The Jordan–Wigner solution of the XY model on an open chain of four sites

Each site has a spin ½ with Pauli matrices X, Y, Z, and a string is a product of these. Enclose the lowest eigenvalue E₀ of
  (a) H = −2X₁X₂ − 2X₂X₃ − 3X₃X₄ − Y₁Y₂ − 2Y₂Y₃ − Y₃Y₄
  (b) H = −X₁X₂ − 3X₂X₃ + 2X₃X₄ − Y₁Y₂ − Y₂Y₃ − Y₃Y₄
  (c) H = −X₁X₂ − 2X₂X₃ − X₃X₄ − 3Y₁Y₂ − Y₂Y₃ − 3Y₃Y₄
  (d) H = −X₁X₂ − X₂X₃ − X₃X₄ − 3Y₁Y₂ − 3Y₂Y₃ − 3Y₃Y₄

Bounds, including intermediate ones, are rounded outwards (lower ones down, upper ones up). Percentages come from the rounded numbers as printed.

(a) Let aⱼ = Z₁⋯Zⱼ₋₁Xⱼ and bⱼ = Z₁⋯Zⱼ₋₁Yⱼ, which all anticommute and square to 1. Then X₁X₂ = ia₂b₁, X₂X₃ = ia₃b₂, X₃X₄ = ia₄b₃, Y₁Y₂ = ia₁b₂, Y₂Y₃ = ia₂b₃, Y₃Y₄ = ia₃b₄. So H = Σ Mⱼₖ iaⱼbₖ. Rotating the a's and the b's separately makes M diagonal, so the levels are Σ ±ε over its singular values ε.

Here M = [[0, −1, 0, 0], [−2, 0, −2, 0], [0, −2, 0, −1], [0, 0, −3, 0]] and MMᵀ = [[1, 0, 2, 0], [0, 8, 0, 6], [2, 0, 5, 0], [0, 6, 0, 9]], with characteristic polynomial x⁴ − 23x³ + 139x² − 233x + 36 = (x² − 6x + 1)(x² − 17x + 36). Its roots x = ε² give
  ε² = 3 − 2√2, so 0.414 < ε < 0.415
  ε² = 3 + 2√2, so 2.414 < ε < 2.415
  ε² = 17/2 − √145/2, so 1.574 < ε < 1.575
  ε² = 17/2 + √145/2, so 3.81 < ε < 3.811
The lowest level is at least −0.415 − 1.575 − 2.415 − 3.811 = −8.216 and at most −8.212.

So −8.216 ≤ E₀ ≤ −8.212, and the gap 2ε to the next level is at least 0.828. The term-by-term bound, −11, is 34% deeper than this lower bound.

(b) Here M = [[0, −1, 0, 0], [−1, 0, −1, 0], [0, −3, 0, −1], [0, 0, 2, 0]] and MMᵀ = [[1, 0, 3, 0], [0, 2, 0, −2], [3, 0, 10, 0], [0, −2, 0, 4]], with characteristic polynomial x⁴ − 17x³ + 71x² − 50x + 4 = (x² − 11x + 1)(x² − 6x + 4). Its roots x = ε² give
  ε² = 11/2 − 3√13/2, so 0.302 < ε < 0.303
  ε² = 11/2 + 3√13/2, so 3.302 < ε < 3.303
  ε² = 3 − √5, so 0.874 < ε < 0.875
  ε² = 3 + √5, so 2.288 < ε < 2.289
The lowest level is at least −0.303 − 0.875 − 2.289 − 3.303 = −6.77 and at most −6.766.

So −6.770 ≤ E₀ ≤ −6.766, and the gap 2ε to the next level is at least 0.604. The term-by-term bound, −9, is 33% deeper than this lower bound.

(c) Here M = [[0, −3, 0, 0], [−1, 0, −1, 0], [0, −2, 0, −3], [0, 0, −1, 0]] and MMᵀ = [[9, 0, 6, 0], [0, 2, 0, 1], [6, 0, 13, 0], [0, 1, 0, 1]], with characteristic polynomial x⁴ − 25x³ + 148x² − 265x + 81 = (x² − 3x + 1)(x² − 22x + 81). Its roots x = ε² give
  ε² = 3/2 − √5/2, so 0.618 < ε < 0.619
  ε² = 3/2 + √5/2, so 1.618 < ε < 1.619
  ε² = 11 − 2√10, so 2.162 < ε < 2.163
  ε² = 11 + 2√10, so 4.162 < ε < 4.163
The lowest level is at least −0.619 − 1.619 − 2.163 − 4.163 = −8.564 and at most −8.560.

So −8.564 ≤ E₀ ≤ −8.560, and the gap 2ε to the next level is at least 1.236. The term-by-term bound, −11, is 28% deeper than this lower bound.

(d) Here M = [[0, −3, 0, 0], [−1, 0, −3, 0], [0, −1, 0, −3], [0, 0, −1, 0]] and MMᵀ = [[9, 0, 3, 0], [0, 10, 0, 3], [3, 0, 10, 0], [0, 3, 0, 1]], with characteristic polynomial x⁴ − 30x³ + 291x² − 910x + 81 = (x² − 11x + 1)(x² − 19x + 81). Its roots x = ε² give
  ε² = 11/2 − 3√13/2, so 0.302 < ε < 0.303
  ε² = 11/2 + 3√13/2, so 3.302 < ε < 3.303
  ε² = 19/2 − √37/2, so 2.541 < ε < 2.542
  ε² = 19/2 + √37/2, so 3.541 < ε < 3.542
The lowest level is at least −0.303 − 2.542 − 3.303 − 3.542 = −9.69 and at most −9.686.

So −9.690 ≤ E₀ ≤ −9.686, and the gap 2ε to the next level is at least 0.604. The term-by-term bound, −12, is 24% deeper than this lower bound.